Be₂⁷⁺ at a bond length of 1.5, lowest δg state: a short moment bootstrap, with its complete proof

An electron moves around two fixed nuclei on the z axis: A, of charge 4, at z = −0.75, and B, of charge 4, at z = 0.75. Its distances are a from A and b from B. E is the lowest level with angular momentum 2 about the z axis. In atomic units, without the constant Coulomb energy between A and B,
  H = −∇²/2 + V, with V = −4/a − 4/b.
A large variational calculation gives a computed E, which guides the searches but is not used in the proofs. The task is to bound E from both sides without a basis set, by a proof that can be checked by hand.

The configurations are |a − b| ≤ 1.5 ≤ a + b. Let c = (a² + b² − 2.25)/(2ab), the cosine of the angle between the directions to A and B. The lowest state is unique and has no nodes beyond those that its symmetry forces, so it is χ times a function of a and b that is symmetric in a and b, where χ = (x + iy)². As ∇²χ = 0, ∇²(χf) = χΔf, where Δf = ∇²f + 2∇χ·∇f/χ. Then
  |∇a|² = 1, |∇b|² = 1, ∇a·∇b = c, Δa = 6/a, Δb = 6/b.

Let ψ be the lowest state, ⟨X⟩ the mean of X with weight |ψ|², and g = ∇ ln(ψ/χ). For any function f, ⟨f(H − E)⟩ = 0, which after integrating by parts reads
  ⟨f|g|²/2 + f(V − E) − Δf/4⟩ = 0.
For any vector field Y, integrating by parts gives
  ⟨Y·g + div Y/2⟩ = 0,
where div includes the weight |χ|², so that div(h∇v) = ∇h·∇v + hΔv. Here Y and ∇f must stay bounded near the charges, have no jumps, and grow at most like a power, so that no boundary term is left. The bootstrap keeps a few of these identities, forgets that they come from a wave function, and allows any probability distribution of the configuration and of g that satisfies them. The bound is the lowest energy of any allowed distribution. An identity that this distribution already satisfies can't improve it alone. One that it violates may not either, if other distributions tie with it. To prove a bound, add the identities with multipliers, so that f and Y become sums. Completing the square in g gives
  ⟨f(V − E) − Δf/4 + div Y/2 − |Y|²/(2f)⟩ ≤ 0, provided that f ≥ 0.
So if the function in these brackets is nowhere negative with E₀ in place of E, then (E − E₀)⟨f⟩ ≥ 0, and E ≥ E₀. “Proved” means that this was verified rigorously for all configurations by Bernstein subdivision. Proved bounds are rounded outwards, the window comes from the printed bounds, and its percentage is rounded up. Limits are for ε → 0⁺, and a vanishing probability can still add to a mean that is large there. The distributions are rounded, so they meet even the kept identities only to within about 3% of their terms.

Each round scans a list of 8 simple identities for single additions, taking each f with its matching Y. It also looks for groups, by adding all the identities up to some degree and, if they gain, dropping the least useful in turn. It sets aside additions that gain too little, are numerically doubtful, or would bring more than 6 new identities or 9 in all. Of the rest it keeps the one with the largest estimate of ln(old gap/new gap)/(n + 1), even if another has a better bound. Here n is the number of identities added, and the gap is to the computed E. Any other additions shown are picked afterwards, and only if their bounds are worse and don't nearly tie. The tests on the distributions also come afterwards, and play no part in the choice.

Start with (1) and (2):
  (1) f = 1: ⟨|g|²⟩/2 − 4⟨1/a⟩ − 4⟨1/b⟩ − E = 0.
  (2) Y = ∇a + ∇b: ⟨∇a·g⟩ + ⟨∇b·g⟩ + 3⟨1/a⟩ + 3⟨1/b⟩ = 0.
With f = 1 and Y = 1.334∇a + 1.334∇b, E ≥ −3.56 is proved.
The allowed distribution with the lowest energy is about this one (computed), which no wave function has:
  probability 1 at a = 3.5, b = 2 (on the axis, on the side of B), with g = −1.33∇a − 1.33∇b
  probability 0.99ε at a = 1.5 + ε, b = ε (at B), with g = −1.33∇a − 1.33∇b

Round 1. Some of the candidate identities, tested on this distribution with E = −3.56:
  (3) f = a + b: ⟨(a + b)|g|²⟩/2 − 3⟨1/a⟩/2 − 3⟨1/b⟩/2 − 8 − 4⟨a/b⟩ − 4⟨b/a⟩ − E⟨a + b⟩ = 0.
    Here the left side is 19.5 − 0.4 − 2.2 − 8.0 − 12.9 − 2.3 + 19.6 ≈ 13.3.
  (4) Y = a∇b + b∇a: ⟨b∇a·g⟩ + ⟨a∇b·g⟩ + 3⟨a/b⟩ + 3⟨b/a⟩ + ⟨c⟩ = 0.
    Here the left side is −5.32 − 9.31 + 9.71 + 1.71 + 1.00 ≈ −2.21.
  (5) f = a² + b²: ⟨(a² + b²)|g|²⟩/2 − 7 − 4⟨a²/b⟩ − 4⟨a⟩ − 4⟨b²/a⟩ − 4⟨b⟩ − E⟨a² + b²⟩ = 0.
    Here the left side is 57.5 − 7.0 − 33.4 − 14.0 − 4.6 − 8.0 + 57.9 ≈ 48.4.
  (6) Y = a²∇b + b²∇a: ⟨b²∇a·g⟩ + ⟨a²∇b·g⟩ + 3⟨a²/b⟩ + 3⟨b²/a⟩ + ⟨ac⟩ + ⟨bc⟩ = 0.
    Here the left side is −10.6 − 32.6 + 25.1 + 3.4 + 3.5 + 2.0 ≈ −9.2.
  (7) Y = a²∇a + b²∇b: ⟨a²∇a·g⟩ + ⟨b²∇b·g⟩ + 4⟨a⟩ + 4⟨b⟩ = 0.
    Here the left side is −32.6 − 10.6 + 14.0 + 8.0 ≈ −21.2.
Adding identities to those kept so far would give (computed):
  (3) and (4): E ≥ −2.87
  (5), (6) and (7): E ≥ −2.88
Keep (3) and (4). Leaving one of them out would give, for example (computed):
  (3) alone: no gain (meaning under about 1% of what is left to gain)
With none left out, the optimum is near f = 1 + 0.49a + 0.49b and Y = (1.25 + 1.14b)∇a + (1.25 + 1.14a)∇b. To more digits, its bound is −2.868.
The search goes on, and adds identities in two more rounds. A short proof is then sought for each round in turn, from the last back, and this is the latest round that gives one. The best bound proved along the way, by Bernstein subdivision, is E ≥ −2.8267, with f = 1 + 0.0064a + 0.0064b + 0.0034a² + 0.0034b² and Y = (0.9945 − 0.17a + 0.28b − 0.002a² − 0.006b²)∇a + (0.9945 + 0.28a − 0.17b − 0.006a² − 0.002b²)∇b.

No short proof is found for E₀ = −2.87, so settle for E₀ = −2.88. Try larger and larger scales for the multipliers, rounding them to whole numbers one at a time and optimizing the rest again. The shortest proof found has f = 14 + 7a + 7b and Y = (18 + 16b)∇a + (18 + 16a)∇b. Then
  Δf = 42/a + 42/b
  div Y = 108/a + 108/b + 96a/b + 96b/a + 32c
  |Y|² = (18 + 16b)² + (18 + 16a)² + 2c(18 + 16a)(18 + 16b)
  U = f(V − E₀) − Δf/4 + div Y/2 = −12.5/a − 12.5/b − 15.68 + 20a/b + 20b/a + 20.16a + 20.16b + 16c
No term of f is negative, so it remains to show that 2fU ≥ |Y|². Multiply by D = 25ab, which is positive:
  2DU = −900 − 625a − 625b + 1400a² − 784ab + 1400b² + 1008a²b + 1008ab²
  D|Y|² = −18225 − 16200a − 16200b + 8100a² + 1800ab + 8100b² + 7200a³ + 21600a²b + 21600ab² + 7200b³ + 12800a³b + 12800ab³
  N = D(2fU − |Y|²) = 5625 + 1150a + 1150b + 7125a² − 21526ab + 7125b² + 2600a³ − 3176a²b − 3176ab² + 2600b³ − 5744a³b + 14112a²b² − 5744ab³
Using the symmetry, put a = 3/4 + 3v/4 + w/2 and b = 3/4 − 3v/4 + w/2, with 0 ≤ v ≤ 1 and w ≥ 0. Then
  N = 3601.5 − 3065w + 20454.75v² − 253w² − 5733v²w + 840w³ + 8100v⁴ − 3969v²w² + 164w⁴
Rounding each coefficient down gives N ≥ 20Q, where
  Q = 180 − 155w + 1000v² − 13w² − 290v²w + 42w³ + 405v⁴ − 200v²w² + 8w⁴
    Its terms come closest to cancelling near v² = 1, w = 2.8, so try simple squares, including some that are small there, and choose among them by linear programming:
    = 110v²(3 − w)² + 8(w² − 8v²)² + 40w(1 − v²)(1 − w)² + 7(1 − v²)(5 − 4w)²/2 + (11 + 42v²w)(5 − 2w)²/4 + (1 − v²)(20 + 107v² + 2w³) + 15/4 + 21v²/2 + 15v²w/2 + 4v²w²
In the final forms, every term is a product of squares and of factors that are nonnegative in the allowed ranges, so N ≥ 0 everywhere, and E ≥ −2.88.

For an upper bound, try ψ = χP exp(−S), with S = α(a + b) and P a polynomial. With the parameters optimized (computed), a constant polynomial gives −2.8177.
For one more term in it, eight candidates are tried. The best, and a few of those that do clearly worse, would give:
  a + b: −2.8182
  a⁴ + b⁴: −2.8178
  (a − b)²: −2.8216
  (a − b)⁴: −2.8205
  (a + b)²: −2.8181
Keep (a − b)².

Take S = 10(a + b)/9 and P = 8 + (a − b)². By the variational principle E ≤ ⟨WP² + |∇P|²/2⟩/⟨P²⟩, where ⟨X⟩ is now the mean of X with weight |χ|² exp(−2S). Here
  W = V + ΔS/2 − |∇S|²/2 = −2/(3a) − 2/(3b) − 100(1 + c)/81
  P² = 64 + 16a² − 32ab + 16b² + a⁴ − 4a³b + 6a²b² − 4ab³ + b⁴
  |∇P|²/2 = 4a² − 8ab + 4b² − 4a²c + 8abc − 4b²c
Put a = 0.75(λ + μ) and b = 0.75(λ − μ). The volume element times |χ|² is proportional to (1 − μ²)²(λ² − 1)²(λ² − μ²), with μ from −1 to 1 and λ from 1 to ∞. Every integrand is then a polynomial times exp(−kλ), and the integrals Aₙ of λⁿ exp(−kλ) obey Aₙ = A₀ + nAₙ₋₁/k.
With the exact means, ⟨P²⟩ ≈ 69.1564 and ⟨WP² + |∇P|²/2⟩ ≈ −195.126, which proves E ≤ −2.8215.

Together, −2.88 ≤ E ≤ −2.8215, a window of 0.0585. The continuum for this symmetry starts at 0, so the state is bound, and the window is at most 2.1% of its binding energy.